Ground-space overlaps and the gap of a 5-state chain with a matrix-product ground state

On an infinite chain with the states |0⟩, |1⟩, |2⟩, |3⟩, |4⟩, Ω has amplitudes ⋯A(s₁)A(s₂)⋯, where
A(0) = [[1,0,0], [0,1,0], [0,0,1]]
A(1) = [[1,0,0], [0,−2,0], [0,0,1]]
A(2) = [[0,0,1], [−1,0,0], [0,−1,0]]
A(3) = [[0,0,2], [1,0,0], [0,1,0]]
A(4) = [[0,1,0], [0,0,1], [2,0,0]]
In H = Σhᵢ, each h projects 2 adjacent sites on the kernel of their density matrix in Ω. Bound the bulk gap Δ.

All bounds are rounded outwards (lower ones down, upper ones up). Percentages come from the printed bounds.

The entries of A(s₁)A(s₂) give the 2-site states that occur in Ω:
(1,1): |00⟩ + |01⟩ + |10⟩ + |11⟩ + 2|24⟩ + 4|34⟩ − |42⟩ + |43⟩
(1,2): |04⟩ + |14⟩ − |22⟩ + |23⟩ − 2|32⟩ + 2|33⟩ + |40⟩ − 2|41⟩
(1,3): |02⟩ + 2|03⟩ + |12⟩ + 2|13⟩ + |20⟩ + |21⟩ + 2|30⟩ + 2|31⟩ + |44⟩
(2,1): −|02⟩ + |03⟩ + 2|12⟩ − 2|13⟩ − |20⟩ − |21⟩ + |30⟩ + |31⟩ + 2|44⟩
(2,2): |00⟩ − 2|01⟩ − 2|10⟩ + 4|11⟩ − |24⟩ + |34⟩ − |42⟩ + |43⟩
(2,3): |04⟩ − 2|14⟩ − |22⟩ − 2|23⟩ + |32⟩ + 2|33⟩ + |40⟩ + |41⟩
(3,1): 2|04⟩ + 2|14⟩ + |22⟩ − |23⟩ − |32⟩ + |33⟩ + 2|40⟩ + 2|41⟩
(3,2): −|02⟩ + |03⟩ − |12⟩ + |13⟩ − |20⟩ + 2|21⟩ + |30⟩ − 2|31⟩ + 2|44⟩
(3,3): |00⟩ + |01⟩ + |10⟩ + |11⟩ − |24⟩ + |34⟩ + 2|42⟩ + 4|43⟩
They span 9 of 25 dimensions. Products of length 2 span all 3×3 matrices and 3 sites have exactly 9 zero-energy states. So on any longer stretch those differ only by their end indices, and Ω is the infinite chain's only one.

Lower bounds. Let εₘ be the least nonzero level of m consecutive terms with open ends. Terms more than 1 apart commute, so their products are ≥ 0, and ‖h‖ ≤ 1. Squaring the block and adding its translates, as Knabe did, then gives Δ ≥ (mεₘ − 1)/(m − 1), which no length below makes positive. A semidefinite program also finds a γ for which H² − γH splits into positive m-term pieces and positive distant products, so Δ ≥ γ.
m | largest matrix | εₘ ≥ | unknowns in the program | γ | seconds
2 | 42 | 0.1558 | 51 | fails (≈ −0.33) | 0.07
3 | 209 | 0.1850 | 2301 | 0.147 | 5

The transfer map E(X) = ΣA(s)XA(s)ᵀ is [[2,1,5], [2,5,1], [4,2,2]] on X₁₁,X₂₂,X₃₃ and [[−1,1,1], [2,−1,2], [2,1,2]] on X₁₂,X₂₃,X₃₁ (likewise transposed). From (x + 1)²(x − 8)(x² − x − 8)³ = 0 its top eigenvalue is λ = 8, with left eigenvector L = diag(1, 1, 1) and right R = diag(1, 1, 1). The next in modulus is 3.37, so the correlation length is 1.16.

Inner products of n-site ground states are entries of Eⁿ, here block by block:
E²: [[26,17,21], [18,29,17], [20,18,26]]; [[5,−1,3], [0,5,4], [4,3,8]]
E³: [[170,153,189], [162,197,153], [180,162,170]]; [[−1,9,9], [18,−1,18], [18,9,26]]
They fix δ = ‖G_XY G_YZ − G_XYZ‖, where G projects on the zero-energy states of adjacent stretches X, Y, Z. Following Fannes, Nachtergaele and Werner, cover the chain by blocks XY of m terms, s = |X| = |Z| sites apart. Each is at least εₘ(1 − G), and those projectors add up to an operator with gap at least 1 − 2δ. Averaging over the s placements gives Δ ≥ (s/m)εₘ(1 − 2δ):
2+1+2 sites: δ ≤ 0.614, no bound
2+2+2 sites: δ ≤ 0.198, Δ ≥ (2/3)·0.1850·0.604 ≥ 0.0744
Nachtergaele's martingale method instead sorts an excitation by the leftmost site Z at which it leaves the ground space. If YZ has n sites and m terms, X is infinite and δ√n < 1, then Δ ≥ εₘ(1 − δ√n)²/m:
∞+2+1 sites: δ ≤ 0.252, δ√3 ≤ 0.437, Δ ≥ 0.1558·0.563²/2 ≥ 0.0246
∞+3+1 sites: δ ≤ 0.116, δ√4 ≤ 0.232, Δ ≥ 0.1850·0.768²/3 ≥ 0.0363

One site has density matrix [[1,0,0,0,0], [0,2,0,0,0], [0,0,1,0,0], [0,0,0,2,0], [0,0,0,0,2]]/8. A single mode Σₓe^(ikx)(Oₓ − ⟨O⟩)Ω is orthogonal to Ω, so Δ is at most its energy f/S, where f and S are the Fourier sums over all x of ⟨O₀†HOₓ⟩ and of the connected Cₓ = ⟨O₀†Oₓ⟩. The 9 best distinct bounds from the |s⟩⟨t|, with k the best multiple of π/2 or π/3 for each O:
O | ⟨O⟩ | C₀, C₁, C₂ | f | k | S | Δ ≤
|1⟩⟨0| | 0 | 1/8, 1/32, 7/512 | 0.1304 + 0.02100 cos k | 0 | 15/64 | 0.646
|1⟩⟨1| | 1/4 | 3/16, 1/32, 7/512 | 0.2165 − (59/6656) cos k | 0 | 19/64 | 0.700
|1⟩⟨2| | 0 | 1/8, −1/64, 1/128 | 0.1304 − 0.01343 cos k | π | 45/256 | 0.819
|1⟩⟨3| | 0 | 1/4, 0, 3/256 | 0.263 + (17/2560) cos k | π | 31/112 | 0.927
|3⟩⟨1| | 0 | 1/4, 0, 3/256 | 0.2715 + (19/2560) cos k | π | 31/112 | 0.955
|3⟩⟨3| | 1/4 | 3/16, −1/64, 1/128 | 0.238 − (5/3328) cos k | π | 61/256 | 1.01
|3⟩⟨4| | 0 | 1/4, 3/64, 3/256 | 0.2727 − (5/3328) cos k | 0 | 223/576 | 0.701
|4⟩⟨3| | 0 | 1/4, 3/64, 3/256 | 0.2813 − (3/4160) cos k | 0 | 223/576 | 0.725
|4⟩⟨4| | 1/4 | 3/16, −1/64, 7/512 | 0.20676 − (3/4160) cos k | π | 1/4 | 0.830
Optimizing a plane wave of one tensor that replaces the A's on 1, 2, 3 sites (36, 180, 900 parameters, 4 s) gives Δ ≤ 0.217, 0.196, 0.195 at k = 0.

So 0.147 ≤ Δ ≤ 0.195, a width of 25% of the upper bound. Overlapping blocks reach 38% of the upper bound, and the martingale method 19%.